What does it cost to align the spins of Ni²²⁺?

Ni²²⁺ (carbon-like nickel) has 6 electrons and a fixed nucleus, with H = Σᵢ(−½∇ᵢ² − 28/rᵢ) + W (continuum, nonrelativistic, atomic units), where W sums 1/rᵢⱼ over 15 pairs. Bound the lowest energy E(S) at total spin S = 0, 1, 2 and 3, and compare it with the ground state's, E₀.

Bounds, including those on the percentage cost of full polarization, are rounded outwards (lower ones down, upper ones up). Gaps and percentages come from the printed numbers.

The Hartree–Fock determinant 1s² 2s² 2p² ³P gives E₀ ≤ −1087.7. A multiplet of spin S or more has a component with 3 + S electrons up and 3 − S down, which fill levels separately. Without W, shell n holds n² of each at −392/n²:

S | up, by shell | down, by shell | Σ 1/(2n²) | E(S) ≥
0 | 1 + 2 | 1 + 2 | 3/2 | −1176.0
1 | 1 + 3 | 1 + 1 | 3/2 | −1176.0
2 | 1 + 4 | 1 | 3/2 | −1176.0
3 | 1 + 4 + 1 | 0 | 19/18 | −827.6

This already excludes S = 3 for the ground state. Smearing the 6 electrons to Gaussians of width s lowers their repulsion, and their difference from a screening charge (charges q shaped like exp(−r²/a²)) has a positive Coulomb energy. Dropping that square gives Onsager's inequality W ≥ Σᵢu(rᵢ) − D, with u(r) = maxₛ[Σq erf(r/√(a² + s²))/r − 1/(√(2π)s)] and D = ΣΣqq′/√(π(a² + a′²)). That leaves independent electrons, whose lowest levels we add up. In −½∇² − 28/r + u with no condition on the spin, (q, a) = (1.47, 0.054), (1.94, 0.13), (2.59, 0.26) gives D ≤ 96.35 and, per electron, the lower bounds 1s² −355.16, 2s² −76.87, 2p² −74.43, so E₀ ≥ −1012.92 − 96.35 ≥ −1109.3.

Refitting the screening for each S, and taking a determinant of that spin, brackets each excitation energy:

S | determinant | E(S) ≤ | E(S) ≥ | E(S) − E₀
0 | 1s² 2s² 2p² | −1087.2 | −1109.3 | 0 to 22.1
1 | 1s² 2s² 2p² | −1087.7 | −1109.3 | 0 to 21.6
2 | 1s² 2s 2p³ | −1086.4 | −1106.8 | 0 to 22.9
3 | 1s 2s 2p³ 3s | −768.5 | −779.5 | 308.2 to 340.8

Here are the certificates for two of these rows. For S = 2, (q, a) = (1.23, 0.052), (1.88, 0.11), (2.86, 0.24) and D ≤ 98.62 (the unrounded sum of self-energies near 11.6, 12.8, 13.6 and cross terms near 21.4, 16.2, 23.0). For S = 3, (q, a) = (1.24, 0.08), (3.24, 0.19), (1.5, 0.47) and D ≤ 68.83 (the unrounded sum of self-energies near 7.67, 22.0, 1.91 and cross terms near 22.0, 4.40, 10.8). Lower bounds on the filled levels:

subshell | S = 2 | S = 3
1s | 1↑ 1↓ −354.53 | 1↑ −364.59
2s | 1↑ −76.67 | 1↑ −79.64
2p | 3↑ −74.15 | 3↑ −77.87
3s | empty | 1↑ −32.82

So E(2) ≥ −1008.18 − 98.62 ≥ −1106.8 and E(3) ≥ −710.66 − 68.83 ≥ −779.5. As −779.5 > −1087.7, every ground state of Ni²²⁺ has S ≤ 2. S = 2 is not excluded: its determinant is 1.3 above the best one, but its gap is 20.4. Between neighbouring rows the bounds prove E(2) < E(3).

Each gap, split by evaluating the steps in the determinant, against its exchange energy X (uncertified):

S | gap | smearing loss | dropped square | the rest | X | gap/X
0 | 22.1 | 11.6 | 10.3 | 0.2 | 29.0 | 0.76
1 | 21.6 | 11.1 | 10.2 | 0.3 | 29.5 | 0.73
2 | 20.4 | 10.3 | 9.9 | 0.2 | 31.4 | 0.65
3 | 11.0 | 4.5 | 6.3 | 0.2 | 24.8 | 0.44

From S = 0 to 3 the antiparallel pairs, which no Fermi hole keeps apart, go from 9 to 0, and the smearing loss from 40% to 18% of X. Full polarization costs between 28.3% and 30.8% of the total binding energy.